An exciton in a polarizable monolayer in a magnetic field

The Rytova–Keldysh attraction with screening length r₀ = 2 is v = ∫₀^∞ e^(−t) dt/√(r² + 4t²). In excitonic units the relative motion in the continuum plane has H = −½∇² + V, with V = −v + 0.0002r² for equal masses and zero pseudomomentum in a field B = 0.04. Enclose E, the lowest level with angular momentum m = 2.

Bounds are rounded outwards (lower ones down, upper ones up), and coefficients so as to lower each tangent and raise the parabola. Gaps and percentages come from the printed numbers.

On radial functions, with measure r dr, H = −½(d²/dr² + (1/r)d/dr) + 2/r² + V. Near 0, v ≈ 0.5 ln(2.246/r) + 0.25r, and far out v ≈ 1/r − 4/r³. Since V ≥ −1/r, the Coulomb level with no nodes, n = 5/2, gives E ≥ −1²/(2·2.5²) = −2/25. V is convex in 1/r, so it lies above its tangent at r = 6.4, 0.0101 − 0.9494/r. Hence E ≥ 0.0101 − 0.9494²/(2·2.5²) ≥ −0.0621. V is concave in r², so it lies below the parabola −0.1707 + 0.001006r² that touches at r = 8.2. Its frequency is ω = √0.002012, so E ≤ −0.1707 + 3ω ≤ −0.0361.

The positive function ψ = r² (r + 20)^(10.4) exp(−0.77r) has
  Hψ/ψ = V − 0.29645 + 0.625/r + 9.308/(r + 20) − 48.88/(r + 20)².
Interval arithmetic shows that this exceeds −0.0551 everywhere, so by Barta's theorem E does too.
Some values, each from the unrounded v:
r | r·v | V | tangent | parabola | Hψ/ψ
0.2 | 0.251 | −1.25 | −4.74 | −0.171 | 1.91
0.7 | 0.506 | −0.723 | −1.35 | −0.170 | 0.209
2 | 0.755 | −0.377 | −0.465 | −0.167 | −0.0384
4 | 0.881 | −0.217 | −0.227 | −0.155 | −0.0543
6 | 0.930 | −0.148 | −0.148 | −0.134 | −0.0545
7 | 0.945 | −0.125 | −0.126 | −0.121 | −0.0546
10 | 0.968 | −0.0768 | −0.0848 | −0.0701 | −0.0548
20 | 0.991 | 0.0305 | −0.0374 | 0.232 | −0.0326
40 | 0.998 | 0.295 | −0.0136 | 1.44 | 0.156

Temple's E ≥ ⟨H⟩ − variance/(ρ − ⟨H⟩) needs a floor ρ under all but one level of m = 2. The tangent at r = 9.5, with n = 7/2, gives 0.0482 − 1.253²/(2·3.5²) ≥ −0.0159. That is used as ρ. The trial φ = r² (1 + 0.5r)exp(−0.5r) has Hφ = r² (0.75 − 0.0625r)exp(−0.5r) + Vφ, so ⟨H⟩ ≈ 0.07500 − 0.14198 + 0.01296 = −0.05402, the first term being kinetic, with variance 1.52e-5. Subtracting 1.52e-5/0.0381 gives E ≥ −0.0545.

Lehmann's and Ritz's bounds from r² (1 + αr)exp(−αr), with a geometric sequence of α chosen afresh in each row. The moments (uncertified) are Ritz's, and the variance is that of the mixture with the highest Temple bound. Gaps are relative to the last ⟨v⟩.
functions | first α | ratio | ⟨r⟩ | ⟨v⟩ | variance | lower | upper | gap/⟨v⟩ | seconds, given the α
1 | 0.5 | – | 7.54 | 0.142 | 1.5e-5 | −0.05442 | −0.05402 | 0.0028 | 0.008
2 | 0.39 | 1.2 | 7.46 | 0.142 | 9.2e-6 | −0.05436 | −0.05411 | 0.0017 | 0.01
3 | 0.54 | 1.3 | 7.48 | 0.142 | 2.6e-6 | −0.054181 | −0.054111 | 4.9e-4 | 0.01
5 | 0.3 | 1.3 | 7.46 | 0.143 | 2.9e-7 | −0.0541397 | −0.0541323 | 5.2e-5 | 0.02
8 | 0.3 | 1.2 | 7.46 | 0.143 | 2.4e-8 | −0.05413365 | −0.05413302 | 4.4e-6 | 0.02
12 | 0.4 | 1.2 | 7.46 | 0.143 | 6.5e-10 | −0.054133048 | −0.054133030 | 1.3e-7 | 0.03

So −0.054133048 ≤ E ≤ −0.054133030. Half of the variance comes from r < 13 with one function, and from r < 13 with 12. Relative to ⟨v⟩, the earlier lower bounds fall short of the best upper one by 18% (Coulomb), 5.6% (tangent) and 0.68% (Barta).

Varying r₀:
r₀ | tangent | parabola | lower | upper
0.7 | −0.0708 | −0.041 | −0.06509 | −0.06507
1.4 | −0.0664 | −0.0386 | −0.05912 | −0.05911
2 | −0.0621 | −0.0361 | −0.05414 | −0.05413
2.8 | −0.0567 | −0.0327 | −0.04817 | −0.04816
5.6 | −0.0419 | −0.0222 | −0.03248 | −0.03247